Inner projections for a two-electron quantum dot

Two electrons in ℝ² have H = ½(p₁² + p₂² + r₁² + r₂²) + V in oscillator units, with V = 5/r at distance r. In effective atomic units that is ω = 1/25. E is the third level with relative angular momentum 0 (a singlet) and an unexcited centre of mass.

Bounds are rounded outwards (lower ones down, upper ones up). Gaps come from the printed numbers.

Write the state as f(r) times the free exp(−r²/4). On f, H = 2 + K + V, and means ⟨…⟩ have the weight r exp(−r²/2). Here Krᵏ = k rᵏ − k² rᵏ⁻², so Kr = −1/r + r, Kr² = −4 + 2r², Kr³ = −9r + 3r³, Kr⁴ = −16r² + 4r⁴ and Kr⁵ = −25r³ + 5r⁵. Its levels are 0, 2, 4, 6, 8, 10, … ⟨Krᵏ⟩ = 0 and ⟨r⟩ = μ = √(π/2) ≈ 1.253314 give ⟨r⁻¹⟩ = μ, ⟨r²⟩ = 2, ⟨r³⟩ = 3μ, ⟨r⁴⟩ = 8, ⟨r⁵⟩ = 15μ, ⟨r⁶⟩ = 48, ⟨r⁷⟩ = 105μ, ⟨r⁸⟩ = 384, ⟨r⁹⟩ = 945μ, ⟨r¹⁰⟩ = 3840 and ⟨r¹¹⟩ = 10395μ.

Schwarz's inequality gives V ≥ |g⟩⟨g|/⟨g²/V⟩ for any g. Choosing g = (K − ε)f makes this weaker repulsion solvable: it lifts as many of K's levels above ε as the quadratic form G = ⟨fg⟩ + ⟨g²/V⟩ has negative directions. Try f = 1 − r² + (1/8)r⁴, with Kf = 4 − 4r² + (1/2)r⁴ and 1/V = r/5:
⟨f²⟩ = ⟨1 − 2r² + (5/4)r⁴ − (1/4)r⁶ + (1/64)r⁸⟩ = 1 − 4 + 10 − 12 + 6 = 1
⟨rf²⟩ = ⟨r − 2r³ + (5/4)r⁵ − (1/4)r⁷ + (1/64)r⁹⟩ = μ − 6μ + (75/4)μ − (105/4)μ + (945/64)μ = (145/64)μ.
So G ≈ 0.56791(ε − 4)² − 1.0000(ε − 4), negative from 4.000 to 5.761. Hence E − 2 ≥ 5.760.

At ε = 6.922, two of four levels must be lifted:
f = 1 + 0.29841r − 0.28458r² − 1.1837r³ + 0.7472r⁴ − 0.1106r⁵
g ≈ −0.29841/r − 5.78368 + 8.88612r − 10.5545r² + 7.40747r³ − 2.18332r⁴ + 0.212573r⁵ (used unrounded)
⟨fg⟩ ≈ −1.361
⟨g²/V⟩ ≈ 0.8628;
f = 1 − 10.586r + 8.8309r² − 19.928r³ + 14.301r⁴ − 2.6126r⁵
g = 10.586/r − 42.2456 + 242.042292r − 272.2816898r² + 143.472616r³ − 41.787522r⁴ + 5.0214172r⁵
⟨fg⟩ ≈ −401.4892
⟨g²/V⟩ ≈ 401.4626.
G ≈ [[−0.4982, 7.10×10⁻⁵], [7.10×10⁻⁵, −0.0266]] is negative definite, so E − 2 ≥ 6.922. Bazley's projection on 3, 4, 8, 16 and 32 of K's eigenfunctions gives 6.000, 6.930, 6.935, 6.9391 and 6.9418.

Building f from the first n of 1, r, r², …, with Rayleigh–Ritz in the same, encloses E − 2. Gaps are relative to V's shift of this level, about 2.95.
n | lower | upper | gap | time
6 | 6.922 | 6.964 | 1.4% | 20 ms
8 | 6.946789251 | 6.946789263 | 4.1×10⁻⁷% | 30 ms
So 8.946789251 ≤ E ≤ 8.946789263.